Closed-walk bounds for the Γ-matrix Kitaev model on the simplex-decorated kagome lattice, K = (3, 3, 1, 1)

Spins 3/2, each with five anticommuting Hermitian matrices Γ that square to 1, sit on the infinite kagome lattice with every site replaced by a fully connected group of sites, one for each of its bonds. Its 2D cell has twelve sites (A1 to A12), and A6(−1,1) is A6 shifted by (−1,1) cells. Each cell's 24 bonds form four symmetry classes:
class 1, K₁ = 3: A1–A3, A2–A5, A4–A8, A6–A12, A7–A10, A9–A11 (making dimers)
class 2, K₂ = 3: A1–A5, A2–A3, A4–A6, A7–A9, A8–A12, A10–A11 (making dimers)
class 3, K₃ = 1: A1–A2, A3–A5, A4–A12, A6–A8, A7–A11, A9–A10 (making dimers)
class 4, K₄ = 1: A1–A7, A2–A6(−1,1), A3–A4, A5–A9(0,1), A8–A10, A11–A12(−1,0) (making dimers)
A site uses a different Γ for each of its bonds in H = Σ K ΓᵢΓⱼ. Bound the ground-state energy per site, e, without assuming a flux sector.

Bounds are rounded outwards (lower ones down, upper ones up), and any percentage after “over” down. Gaps come from the printed bounds.

Kitaev's mapping turns H into free Majorana fermions with conserved bond signs uᵢⱼ = −uⱼᵢ = ±1. For the best signs, e = −⟨|ε|⟩/2, averaged over the eigenvalues ε of Mᵢⱼ = iKuᵢⱼ. Row sums show |ε| ≤ 8. The moments μₙ = ⟨εⁿ⟩ count closed walks, and odd loops cancel against their reverses. Let w₁, w₂, w₃, w₄ be the mean product of iu around these loops, from −1 (π flux) to 1:
w₁: A1–A3–A2–A5, three squares a cell
w₂: A1–A2–A5–A3, three squares a cell
w₃: A1–A2–A3–A5, three squares a cell
w₄: A1–A3–A4–A8–A10–A7, two hexagons a cell
With ΣK² = 20 at A1,
  μ₂ = 20
  μ₄ = 636 + 162w₁ + 18w₂ + 18w₃
  μ₆ = 22754 + 10206w₁ + 1134w₂ + 1134w₃ + 54w₄
  μ₈ = 872674 + 516132w₁ + 51588w₂ + 51588w₃ + 6480w₄ + 3024v
where −1 ≤ v ≤ 1 averages the 36 further loops a cell that 8 steps can trace.

Cauchy–Schwarz gives e ≥ −√μ₂/2 ≥ −2.2361. An even polynomial that touches t = |ε| from above at 4 and 5 uses more:
  40400 + 6141t² − 102t⁴ + t⁶ − 29160t = (t − 4)²(t − 5)²(101 + 18t + t²) ≥ 0.
Averaging gives 29160⟨|ε|⟩ ≤ 121102 − 6318w₁ − 702w₂ − 702w₃ + 54w₄, which is at most 128878, at w₁ = −1, w₂ = −1, w₃ = −1 and w₄ = 1. So e ≥ −64439/29160 > −2.2099.

For a trial sector, take u = 1 along each bond as listed, but −1 on A6–A12, A7–A10, A1–A5 and A3–A5, repeated in every cell. Then w₁ = −1, w₂ = −1, w₃ = −1 and w₄ = 1, and this sector has μ₄ = 438 and μ₆ = 10334. Hölder's inequality gives e ≤ −√(μ₂³/μ₄)/2 ≤ −2.1368, and polynomials under |ε| of degree 8, 12 and 60 give −2.2068, −2.2092 and −2.2092. An uncertified band sum is −2.2093.

Any even polynomial above |ε| on [0, 8] bounds e from below once every loop is given its worst flux. A linear program picks one of each degree, and Sturm's theorem checks it. The last two columns describe the uncertified optimum, and like the gap they use the loop relations.
degree | loop types | e ≥ | with loop relations | relative gap to −2.2092 | touches at t | w₁, w₂, w₃, w₄
2 | 0 | −2.2361 | −2.2361 | 1.2% | 4.5 | –
4 | 3 | −2.2222 | −2.2222 | 0.59% | 4.4, 8.0 | −1, −1, −1
6 | 4 | −2.2097 | −2.2097 | 0.023% | 3.8, 5.2 | −1, −1, −1, 1
8 | 9 | −2.2097 | −2.2096 | 0.018% | 3.8, 5.2, 8.0 | −1, −1, −1, 1
10 | 25 | −2.2097 | −2.2093 | 0.0045% | 3.6, 4.4, 5.3 | −1, −1, −1, 1
12 | 41 | −2.2097 | −2.2093 | 0.0045% | 3.6, 4.3, 4.4, 5.3, 8.0 | −1, −1, −1, 1
14 | 127 | −2.2097 | −2.2093 | 0.0045% | 3.5, 3.6, 4.1, 4.7, 5.3 | −1, −1, −1, 1
The 2639 loop relations at degree 14 are among the linear inequalities that follow when two loops' signs fix that of a third.

The best lower bound is the table's entry for degree 10 with loop relations, from a separate polynomial that isn't printed. So −2.2093 ≤ e ≤ −2.2092. At degree 14 with the loop relations, w₁ ≥ −0.99 would force e ≥ −2.2074, so over 99% of those squares have π flux; and w₂ ≥ −0.99 would force e ≥ −2.2091, so over 99% of those squares have π flux; and w₃ ≥ −0.99 would force e ≥ −2.2091, so over 99% of those squares have π flux. Only w₁, w₂ and w₃ were tested in this way.